A sum of squares for two coupled anharmonic coordinates

(a) A particle in two dimensions has H = −∇² + V with V = 4x⁴ + x²y²/2 + 4y⁴ (ħ²/2m = 1). E₀ is its lowest energy. Enclose E₀ between a sum of squares and a Gaussian.
(b) As in (a), with V = 4x⁴ + 9x²y² + 4y⁴.

Bounds are rounded outwards (lower ones down, upper ones up). Gaps and percentages come from the rounded numbers as printed.

(a) For any real vector field W, H = ΣAᵢ†Aᵢ + U with Aᵢ = ∂ᵢ + Wᵢ and U = V + div W − |W|². So E₀ ≥ min U.

W = (3x/2, 3y/2) has div W = 3 and |W|² = 9x²/4 + 9y²/4, so
  U = 4x⁴ + x²y²/2 + 4y⁴ − 9x²/4 − 9y²/4 + 3
    = 4(x² + y²/16 − 9/32)² + (255/64)(y² − 9/34)² + 327/136
and E₀ ≥ 327/136 > 2.40.

Upper bound. Let ψ² be Gaussian with variances (α, β) and mean 0, so that its kinetic energy is 1/(4α) + 1/(4β). Here ⟨V⟩ = 12α² + αβ/2 + 12β². With α = 1/5 and β = 1/5, E₀ ≤ (5/4 + 5/4) + (12/25 + 1/50 + 12/25) = 87/25 = 3.48.

So 2.40 ≤ E₀ ≤ 3.48, a gap of 32% of the zero-point energy. Numerically (uncertified) E₀ ≈ 3.392. On the same scale the lower bound misses it by 29%, and the upper by 2.6%.

(b) W = (2x, 2y) has div W = 4 and |W|² = 4x² + 4y², so
  U = 4x⁴ + 9x²y² + 4y⁴ − 4x² − 4y² + 4
    = 4(x² + y² − 1/2)² + x²y² + 3
and E₀ ≥ 3.

Upper bound. Here ⟨V⟩ = 12α² + 9αβ + 12β². With α = 1/5 and β = 1/5, E₀ ≤ (5/4 + 5/4) + (12/25 + 9/25 + 12/25) = 191/50 = 3.82.

So 3.00 ≤ E₀ ≤ 3.82, a gap of 22% of the zero-point energy. Numerically (uncertified) E₀ ≈ 3.760. On the same scale the lower bound misses it by 20%, and the upper by 1.6%.